Staging in an intercalation compound, with V₄, V₅, V₆, V₇, V₈ and μ

Each gallery of an infinite layered host is empty or full, n = 0 or 1, and full galleries must be at least 4 apart. The energy is the sum over i of w = V₄nᵢ₋₄nᵢ + V₅nᵢ₋₅nᵢ + V₆nᵢ₋₆nᵢ + V₇nᵢ₋₇nᵢ + V₈nᵢ₋₈nᵢ − μnᵢ. Bound the least energy per gallery, E₀, over all sequences, for (V₄, V₅, V₆, V₇, V₈, μ) = (5, 3, −4, 4, 1, 3), (2, 3, −1, −2, 2, 10) and (2, −2, 1, 2, 2, 5).

A sequence is a walk v → v′ on 19 states, the last eight symbols, and w(x) is the cost of appending x, with × if that is forbidden. For any function u, u(v′) − u(v) telescopes, so E₀ ≥ min [w + u(v′) − u(v)] over all steps. Any cycle's mean cost is an upper bound, and the best u reaches the minimum mean cycle.

For (5, 3, −4, 4, 1, 3), no step is cheaper than appending 1 to 00100000, so E₀ ≥ −4 − 3 = −7. Howard's policy iteration chooses one step p from each state, at first the cheapest. It keeps the best cycle, reroutes the states that miss it, and solves u(v) = w − (cycle mean) + u(v′) along p. The next round takes the steps of least w + u(v′). The table gives each round's p, after rerouting, and its u.

v | w(0) | w(1) | p₁ | u₁
00000000 | 0 | −3 | 1 | 1/2
00000001 | 0 | × | 0 | 7/3
00000010 | 0 | × | 0 | 7/6
00000100 | 0 | × | 0 | 0
00001000 | 0 | 2 | 0 | −7/6
00010000 | 0 | 0 | 0 | −7/3
00010001 | 0 | × | 0 | 7/3
00100000 | 0 | −7 | 1 | −7/2
00100001 | 0 | × | 0 | 7/3
00100010 | 0 | × | 0 | 7/6
01000000 | 0 | 1 | 0 | 8/3
01000001 | 0 | × | 0 | 7/3
01000010 | 0 | × | 0 | 7/6
01000100 | 0 | × | 0 | 0
10000000 | 0 | −2 | 1 | 3/2
10000001 | 0 | × | 0 | 7/3
10000010 | 0 | × | 0 | 7/6
10000100 | 0 | × | 0 | 0
10001000 | 0 | 3 | 0 | −7/6

Round 1: repeating (000100) gives E₀ ≤ −7/6. Take u = u₁. Then no excess Δ = w + u(v′) − u(v) + 7/6 is negative:

v | u | Δ(0) | Δ(1)
00000000 | 1/2 | 7/6 | 0
00000001 | 7/3 | 0 | ×
00000010 | 7/6 | 0 | ×
00000100 | 0 | 0 | ×
00001000 | −7/6 | 0 | 20/3
00010000 | −7/3 | 0 | 35/6
00010001 | 7/3 | 0 | ×
00100000 | −7/2 | 22/3 | 0
00100001 | 7/3 | 0 | ×
00100010 | 7/6 | 0 | ×
01000000 | 8/3 | 0 | 11/6
01000001 | 7/3 | 0 | ×
01000010 | 7/6 | 0 | ×
01000100 | 0 | 0 | ×
10000000 | 3/2 | 1/6 | 0
10000001 | 7/3 | 0 | ×
10000010 | 7/6 | 0 | ×
10000100 | 0 | 0 | ×
10001000 | −7/6 | 0 | 23/3

Δ vanishes along 01000001 → 10000010 → 00000100 → 00001000 → 00010000 → 00100000 → 01000001, which repeats (000001), which is stage 6, so E₀ = (V₆ − μ)/6 = −7/6. No other cycle ties. A cheapest fault, …(000001) 00001000001 (000001)…, pays 35/6 on 00010000 → 00100001. Now vary μ alone. As E₀ is concave, certificates at the crossings and limits (not shown) prove the whole table.

a ground state | E₀ | range
(0) | 0 | μ ≤ −4
(000001) | (−4 − μ)/6 | −4 ≤ μ ≤ 23
(0000010001) | (1 − 2μ)/10 | 23 ≤ μ ≤ 28
(0001) | (6 − μ)/4 | μ ≥ 28

For (2, 3, −1, −2, 2, 10), no step is cheaper than appending 1 to 01000000, so E₀ ≥ −2 − 10 = −12.

v | w(0) | w(1) | p₁ | u₁ | p₂ | u₂
00000000 | 0 | −10 | 1 | −21/2 | 1 | −43/10
00000001 | 0 | × | 0 | −2 | 0 | 19/5
00000010 | 0 | × | 0 | −7/2 | 0 | 19/10
00000100 | 0 | × | 0 | −5 | 0 | 0
00001000 | 0 | −8 | 1 | −13/2 | 1 | −19/10
00010000 | 0 | −7 | 1 | −15/2 | 0 | −17/5
00010001 | 0 | × | 0 | 0 | 0 | 21/5
00100000 | 0 | −11 | 1 | −23/2 | 1 | −53/10
00100001 | 0 | × | 0 | −2 | 0 | 19/5
00100010 | 0 | × | 0 | −3/2 | 0 | 23/10
01000000 | 0 | −12 | 1 | −25/2 | 1 | −63/10
01000001 | 0 | × | 0 | −2 | 0 | 19/5
01000010 | 0 | × | 0 | −7/2 | 0 | 19/10
01000100 | 0 | × | 0 | −3 | 0 | 2/5
10000000 | 0 | −8 | 1 | −17/2 | 0 | −12/5
10000001 | 0 | × | 0 | −2 | 0 | 19/5
10000010 | 0 | × | 0 | −7/2 | 0 | 19/10
10000100 | 0 | × | 0 | −5 | 0 | 0
10001000 | 0 | −6 | 1 | −9/2 | 0 | −3/2

Gaps are relative to the full range of the energy per gallery, from the minimum to the maximum mean cycle, 19/10.
Round 1: repeating (0001) gives E₀ ≤ −3/2. The worst step, 00010000 → 00100000, gives E₀ ≥ −23/2 + 15/2 = −4, a gap of 132%.
Round 2: repeating (0100000100) gives E₀ ≤ −19/10. Take u = u₂. Then no excess Δ = w + u(v′) − u(v) + 19/10 is negative:

v | u | Δ(0) | Δ(1)
00000000 | −43/10 | 19/10 | 0
00000001 | 19/5 | 0 | ×
00000010 | 19/10 | 0 | ×
00000100 | 0 | 0 | ×
00001000 | −19/10 | 2/5 | 0
00010000 | −17/5 | 0 | 21/10
00010001 | 21/5 | 0 | ×
00100000 | −53/10 | 9/10 | 0
00100001 | 19/5 | 0 | ×
00100010 | 23/10 | 0 | ×
01000000 | −63/10 | 29/5 | 0
01000001 | 19/5 | 0 | ×
01000010 | 19/10 | 0 | ×
01000100 | 2/5 | 0 | ×
10000000 | −12/5 | 0 | 1/10
10000001 | 19/5 | 0 | ×
10000010 | 19/10 | 0 | ×
10000100 | 0 | 0 | ×
10001000 | −3/2 | 0 | 8/5

Δ vanishes along 00010001 → 00100010 → 01000100 → 10001000 → 00010000 → 00100000 → 01000001 → 10000010 → 00000100 → 00001000 → 00010001, which repeats (0000010001), with spacings 6 and 4, so E₀ = (V₄ + V₆ − 2μ)/10 = −19/10. No other cycle ties. A cheapest fault, …(0000010001) 0000010000010001 (0000010001)…, pays 2/5 on 00001000 → 00010000. Now vary μ alone.

a ground state | E₀ | range
(0) | 0 | μ ≤ −2
(0000001) | (−2 − μ)/7 | −2 ≤ μ ≤ 5
(000001) | (−1 − μ)/6 | 5 ≤ μ ≤ 8
(0000010001) | (1 − 2μ)/10 | 8 ≤ μ ≤ 18
(0001) | (4 − μ)/4 | μ ≥ 18

For (2, −2, 1, 2, 2, 5), no step is cheaper than appending 1 to 00010000, so E₀ ≥ −2 − 5 = −7.

v | w(0) | w(1) | p₁ | u₁ | p₂ | u₂
00000000 | 0 | −5 | 1 | −27/4 | 1 | 3/5
00000001 | 0 | × | 0 | −2 | 0 | 21/5
00000010 | 0 | × | 0 | −9/4 | 0 | 14/5
00000100 | 0 | × | 0 | −5/2 | 0 | 7/5
00001000 | 0 | −3 | 1 | −11/4 | 0 | 0
00010000 | 0 | −7 | 1 | −35/4 | 1 | −7/5
00010001 | 0 | × | 0 | 0 | 0 | 21/5
00100000 | 0 | −4 | 1 | −23/4 | 1 | 8/5
00100001 | 0 | × | 0 | −2 | 0 | 21/5
00100010 | 0 | × | 0 | −1/4 | 0 | 14/5
01000000 | 0 | −3 | 1 | −19/4 | 1 | 13/5
01000001 | 0 | × | 0 | −2 | 0 | 21/5
01000010 | 0 | × | 0 | −9/4 | 0 | 14/5
01000100 | 0 | × | 0 | −1/2 | 0 | 7/5
10000000 | 0 | −3 | 1 | −19/4 | 0 | 2
10000001 | 0 | × | 0 | −2 | 0 | 21/5
10000010 | 0 | × | 0 | −9/4 | 0 | 14/5
10000100 | 0 | × | 0 | −5/2 | 0 | 7/5
10001000 | 0 | −1 | 1 | −3/4 | 0 | 0

Gaps are relative to the full range, 7/5.
Round 1: repeating (0001) gives E₀ ≤ −1/4. The worst step, 10001000 → 00010000, gives E₀ ≥ −35/4 + 3/4 = −8, a gap of 554%.
Round 2: repeating (01000) gives E₀ ≤ −7/5. Take u = u₂. Then no excess Δ = w + u(v′) − u(v) + 7/5 is negative:

v | u | Δ(0) | Δ(1)
00000000 | 3/5 | 7/5 | 0
00000001 | 21/5 | 0 | ×
00000010 | 14/5 | 0 | ×
00000100 | 7/5 | 0 | ×
00001000 | 0 | 0 | 13/5
00010000 | −7/5 | 22/5 | 0
00010001 | 21/5 | 0 | ×
00100000 | 8/5 | 12/5 | 0
00100001 | 21/5 | 0 | ×
00100010 | 14/5 | 0 | ×
01000000 | 13/5 | 4/5 | 0
01000001 | 21/5 | 0 | ×
01000010 | 14/5 | 0 | ×
01000100 | 7/5 | 0 | ×
10000000 | 2 | 0 | 3/5
10000001 | 21/5 | 0 | ×
10000010 | 14/5 | 0 | ×
10000100 | 7/5 | 0 | ×
10001000 | 0 | 0 | 23/5

Δ vanishes along 00100001 → 01000010 → 10000100 → 00001000 → 00010000 → 00100001, which repeats (00001), which is stage 5, so E₀ = (V₅ − μ)/5 = −7/5. No other cycle ties. A cheapest fault, …(00001) 000100001 (00001)…, pays 13/5 on 00001000 → 00010001. Now vary μ alone.

a ground state | E₀ | range
(0) | 0 | μ ≤ −2
(00001) | (−2 − μ)/5 | −2 ≤ μ ≤ 18
(000010001) | −2μ/9 | 18 ≤ μ ≤ 36
(0001) | (4 − μ)/4 | μ ≥ 36